A band-filling lower bound for the Hubbard model on the simple cubic lattice at n = 2/5

Spin-½ electrons move on an infinite three-dimensional lattice. The bond vectors, in the lattice basis, are (1,0,0), (0,1,0), (0,0,1). Each site has six bonds.

  H = −Σ_bonds t T_ij + Σ_sites U d_i,

with T_ij = Σ_σ (c†_iσ c_jσ + h.c.), n_i = n_i↑ + n_i↓ and d_i = n_i↑ n_i↓. Here t = 1 and U = 4. There are n = 2/5 electrons per site, and e is the ground-state energy per site. How well does Pauli's principle for the Hubbard operators bound e?

Bounds are rounded outwards (lower ones down, upper ones up). Gaps and percentages come from the printed numbers.

All sites are equivalent, so a ground state averaged over lattice symmetries and spin rotations has ⟨n_iσ⟩ = 1/5. Split c_σ into ξ_σ = c_σ(1 − n_−σ) and η_σ = c_σ n_−σ. Their mean anticommutators are 4/5 and 1/5, with no cross term. On a site Σ_σ η†η = 2d and ξ†η = 0, so for any μ and λ, H − μN is a quadratic form in (ξ, η). Each level ε of the hopping matrix gives it the block [[ε − μ, ε − λ], [ε − λ, ε − μ + 2]]. Since 0 ≤ A†A ≤ {A, A†} for any sum A of these operators, the matching block of occupations lies between 0 and diag(4/5, 1/5). Its least energy f is the sum of the negative eigenvalues of that diagonal matrix times the form's block. They solve E² − τE + D = 0, with τ the product's trace and D its determinant. With both spins,
  e ≥ 0.4μ + 2 avg f(ε),
where avg is the mean over the levels.

The band is ε = −2 cos k₁ − 2 cos k₂ − 2 cos k₃. Let w sum the products of t over the walks of j steps from the origin to each site. By j:
    1: 1 on (−1,0,0), (0,−1,0), (0,0,−1), (0,0,1), (0,1,0), (1,0,0). Σw² = 6.
    2: 6 on (0,0,0); 2 on (−1,−1,0), (−1,0,−1), (−1,0,1), (−1,1,0), (0,−1,−1), (0,−1,1), (0,1,−1), (0,1,1), (1,−1,0), (1,0,−1), (1,0,1), (1,1,0); 1 on (−2,0,0), (0,−2,0), (0,0,−2), (0,0,2), (0,2,0), (2,0,0). Σw² = 90.
    3: 15 on 6 sites; 6 on 8 sites; 3 on 24 sites; 1 on 6 sites. Σw² = 1860.
    4: 90 on (0,0,0); 48 on 12 sites; 28 on 6 sites; 12 on 24 sites; 6 on 12 sites; 4 on 24 sites; 1 on 6 sites. Σw² = 44730.
    5: 310 on 6 sites; 180 on 8 sites; 110 on 24 sites; 45 on 6 sites; 30 on 24 sites; 20 on 24 sites; 10 on 24 sites; 5 on 24 sites; 1 on 6 sites. Σw² = 1172556.
    6: 1860 on (0,0,0); 1200 on 12 sites; 795 on 6 sites; 480 on 24 sites; 300 on 12 sites; 210 on 24 sites; 90 on 8 sites; 66 on 6 sites; 60 on 48 sites; 30 on 24 sites; 20 on 12 sites; 15 on 24 sites; 6 on 24 sites; 1 on 6 sites. Σw² = 32496156.
The moment M_j = avg ε^j is (−1)^j w at the start, and M_2j = Σw². So M_2 = 6, M_4 = 90, M_6 = 1860 and M_8 = 44730, and odd ones vanish.

A site's |t| add up to 6, so x = ε/6 lies in [−1, 1], and any polynomial p(x) ≤ f there gives a bound. It suffices that p ≤ 0, p ≤ τ and p² − τp + D ≥ 0, which exact root isolation confirms. The mean of x^j is M_j/6^j, shown rounded where it is long.
  μ = −1.6, λ = −2.4: τ = ε + 2, D = 0.064ε, p = −2.893x² + 1.171x − 0.119, and −0.64 + 2(−0.119 − 2.893 × 1/6) gives e ≥ −1.8424.
  μ = −2.3, λ = −3.2: τ = ε + 2.7, D = 0.032ε − 0.056, p = −1.549x⁴ + 2.146x³ − 0.878x² + 0.121x − 0.021, and −0.92 + 2(−0.021 − 0.878 × 1/6 − 1.549 × 5/72) gives e ≥ −1.4699.
  μ = −2.1, λ = −2.9: τ = ε + 2.5, D = 0.064ε + 0.032, p = 2.889x⁶ − 1.932x⁵ − 4.002x⁴ + 3.807x³ − 0.685x² − 0.076x − 0.002, and −0.84 + 2(−0.002 − 0.685 × 1/6 − 4.002 × 5/72 + 2.889 × 0.039866) gives e ≥ −1.3979.
For the last, with each entry rounded from its exact value:
ε | τ | D | roots | f | p
−6 | −3.500 | −0.352 | −3.598, 0.098 | −3.598 | −3.599
−4.5 | −2.000 | −0.256 | −2.121, 0.121 | −2.121 | −2.230
−3 | −0.500 | −0.160 | −0.722, 0.222 | −0.722 | −0.756
−1.5 | 1.000 | −0.064 | −0.060, 1.060 | −0.060 | −0.098
0 | 2.500 | 0.032 | 0.013, 2.487 | 0 | −0.002
1.5 | 4.000 | 0.128 | 0.032, 3.968 | 0 | −0.021
3 | 5.500 | 0.224 | 0.041, 5.459 | 0 | −0.001
4.5 | 7.000 | 0.320 | 0.046, 6.954 | 0 | −0.049
6 | 8.500 | 0.416 | 0.049, 8.451 | 0 | −0.001

Upper bounds come from trial states. Uncorrelated sites, filled at random so as to minimize just the on-site terms, have energy 0. A Hartree–Fock state with no appreciable local spins and about equal densities on all sites gives e ≤ −1.2139. Separate rods holding 2/3 of the bonds, in matrix-product states of bond dimension 50, give e ≤ −0.9736. A gap is the distance from a lower bound to −1.2139, relative to the energy 1.2139 gained over the uncorrelated sites.

Higher degrees use longer walks:
highest degree allowed | μ | λ | lower bound | gap | seconds
2 | −1.6 | −2.4 | −1.8424 | 52% | 0.3
4 | −2.3 | −3.2 | −1.4699 | 21% | 0.3
6 | −2.1 | −2.9 | −1.3979 | 15% | 0.2
8 | −1.94 | −2.71 | −1.3645 | 12% | 0.2
12 | −2.03 | −2.76 | −1.3393 | 10% | 0.3
16 | −1.96 | −2.64 | −1.3276 | 9.4% | 0.4
24 | −1.96 | −2.58 | −1.3219 | 8.9% | 0.6

Bounding the two parts of H separately gives −1.3905 for the free band (at degree 24) and 0 for the on-site term, a gap of 15%. The table's last row closes 39% of that. With λ = μ, so that no multiple of ξ†η = 0 is added to H − μ Σ c†c, degree 24 gives −1.3667 in place of −1.3219.

Anderson's bound instead spreads one cell of H − μN over equivalent terms of an operator h on the sites 001 010 011 012 021 111, numbered from 1, and takes its lowest level over all particle numbers. Sites are named by position, so 100 is the site at (1,0,0). The best weights, at μ = −1.44, round to
  h = −3(T_13 + T_23 + T_34 + T_35 + T_36)/5 + 1.56(d_1 + d_2 + d_4 + d_5 + d_6)/5 + 2.44 d_3 − 0.18(n_1 + n_2 + n_4 + n_5 + n_6)/5 + 1.62 n_3.
With 0, 1, 2, … electrons the lowest levels are about 0.00, −0.78, −1.445, −1.443, −1.444, −1.436, −1.39, −1.13, −0.86, −0.60, −0.34, 2.39, 6.88. The proved minimum gives e ≥ −1.4455 − 1.44 × 0.4 = −2.0215. A separate certificate, not shown, has less rounded coefficients, and its own minimum over all particle numbers gives −2.0211.
Below, n varies, and new upper bounds are from mean-field states.
n | separate parts | degree 24 | cluster | upper bound
1/4 | −1.0147 | −0.9896 | −1.4561 | −0.9410
2/5 | −1.3905 | −1.3219 | −2.0211 | −1.2139
1/2 | −1.5856 | −1.4721 | −2.1357 | −1.3154
3/4 | −1.9156 | −1.6004 | −2.1808 | −1.3309
1 | −2.0252 | −1.3470 | −1.8636 | −1.0979
The cluster never beats the degree-24 bound here.

Result: −1.3219 ≤ e ≤ −1.2139, a gap of 8.9%. The lower bound comes from band filling at degree 24, by a separate certificate that is not shown.